Energy bounds for the spin-½ transverse-field Ising chain with Thue–Morse bonds

An infinite chain has spins Sₙ of length ½ (ħ = 1). A bond of type A adds −SˣₙSˣₙ₊₁ to H, and one of type B adds −0.5 SˣₙSˣₙ₊₁. Each site adds −0.25 Sᶻₙ. The letters are those of the infinite word that A → AB, B → BA generates. Bound the ground-state energy per site, e.

Bounds are rounded outwards (lower ones down, upper ones up). Gaps come from the printed bounds.

The word begins ABBABAABBAABABBABAABABBA. The letter counts transform by [[1, 1], [1, 1]], with leading eigenvalue 2, so A and B have frequencies 1/2 and 1/2. Counting longer words in the substituted ones gives theirs likewise. Share each term equally among the windows of three spins that hold it. H is the sum of the windows' operators, so e is at least the mean of their lowest levels.

bonds | frequency | operator | lowest level
AA | 1/6 | −0.5 Sˣ₁Sˣ₂ − 0.5 Sˣ₂Sˣ₃ − (1/12) Sᶻ₁ − (1/12) Sᶻ₂ − (1/12) Sᶻ₃ | −0.2715
AB | 1/3 | −0.5 Sˣ₁Sˣ₂ − 0.25 Sˣ₂Sˣ₃ − (1/12) Sᶻ₁ − (1/12) Sᶻ₂ − (1/12) Sᶻ₃ | −0.2192
BA | 1/3 | −0.25 Sˣ₁Sˣ₂ − 0.5 Sˣ₂Sˣ₃ − (1/12) Sᶻ₁ − (1/12) Sᶻ₂ − (1/12) Sᶻ₃ | −0.2192
BB | 1/6 | −0.25 Sˣ₁Sˣ₂ − 0.25 Sˣ₂Sˣ₃ − (1/12) Sᶻ₁ − (1/12) Sᶻ₂ − (1/12) Sᶻ₃ | −0.1698

So e ≥ −0.2197.

On four spins equal shares give −0.2165. Shares may depend on the word, if they still add up along the chain. These optimized and rounded ones do better:

bonds | frequency | operator | lowest level
AAB | 1/6 | −0.28 Sˣ₁Sˣ₂ − 0.38 Sˣ₂Sˣ₃ − 0.08 Sˣ₃Sˣ₄ − 0.04 Sᶻ₁ − 0.08 Sᶻ₂ − 0.06 Sᶻ₃ − 0.01 Sᶻ₄ | −0.1985
ABA | 1/6 | −0.34 Sˣ₁Sˣ₂ − 0.34 Sˣ₂Sˣ₃ − 0.34 Sˣ₃Sˣ₄ − 0.04 Sᶻ₁ − 0.12 Sᶻ₂ − 0.12 Sᶻ₃ − 0.05 Sᶻ₄ | −0.2859
ABB | 1/6 | −0.34 Sˣ₁Sˣ₂ − 0.32 Sˣ₂Sˣ₃ − 0.1 Sˣ₃Sˣ₄ − 0.04 Sᶻ₁ − 0.14 Sᶻ₂ − 0.12 Sᶻ₃ − 0.01 Sᶻ₄ | −0.2289
BAA | 1/6 | −0.08 Sˣ₁Sˣ₂ − 0.38 Sˣ₂Sˣ₃ − 0.28 Sˣ₃Sˣ₄ − 0.02 Sᶻ₁ − 0.08 Sᶻ₂ − 0.08 Sᶻ₃ − 0.05 Sᶻ₄ | −0.2068
BAB | 1/6 | −0.08 Sˣ₁Sˣ₂ − 0.32 Sˣ₂Sˣ₃ − 0.08 Sˣ₃Sˣ₄ − 0.02 Sᶻ₁ − 0.08 Sᶻ₂ − 0.06 Sᶻ₃ − 0.01 Sᶻ₄ | −0.1383
BBA | 1/6 | −0.1 Sˣ₁Sˣ₂ − 0.32 Sˣ₂Sˣ₃ − 0.34 Sˣ₃Sˣ₄ − 0.1 Sᶻ₂ − 0.12 Sᶻ₃ − 0.05 Sᶻ₄ | −0.2183

So e ≥ −0.2128.

From above, cut the chain into blocks in symmetrized ground states, so that cut bonds average to zero. For example, open blocks have ground energies −0.354 for A, −0.280 for B, −0.766 for AAB, −0.757 for ABA, −0.675 for ABB and −0.679 for BAB. Optimized cuts give e ≤ −0.161 for blocks of up to 2 spins, −0.186 for 4, −0.195 for 6, −0.197 for 8, −0.2005 for 10, −0.2020 for 12 and −0.2030 for 14. With up to six, the main blocks are BABAA (28% of the spins), AABAB (22%) and BAABA (16%). After 10 substitutions A and B become blocks of 1024 and 1024 spins that tile the chain with the frequencies of A and B. On them, matrix-product states of bond dimension 16 have energies of at most −214.72 and −214.82, so the mean energy over the mean length gives e ≤ −0.20973.

In the optimized lower bounds below, each window may pass to the next any operator on their common spins, which can beat the shares printed above. A gap is the distance to −0.20973, as a fraction of |e| ≈ 0.20973.

spins | words | equal shares | gap | optimized | gap | time
3 | 4 | −0.2197 | 4.8% | −0.2160 | 3.0% | 0.1 s
4 | 6 | −0.2165 | 3.2% | −0.2124 | 1.3% | 0.3 s
5 | 10 | −0.2148 | 2.4% | −0.2110 | 0.61% | 0.8 s
6 | 12 | −0.2139 | 2.0% | −0.21049 | 0.36% | 4 s

Hence −0.21049 ≤ e ≤ −0.20973. The lower bound comes from the optimized windows of six spins in this table, by a separate certificate that is not printed.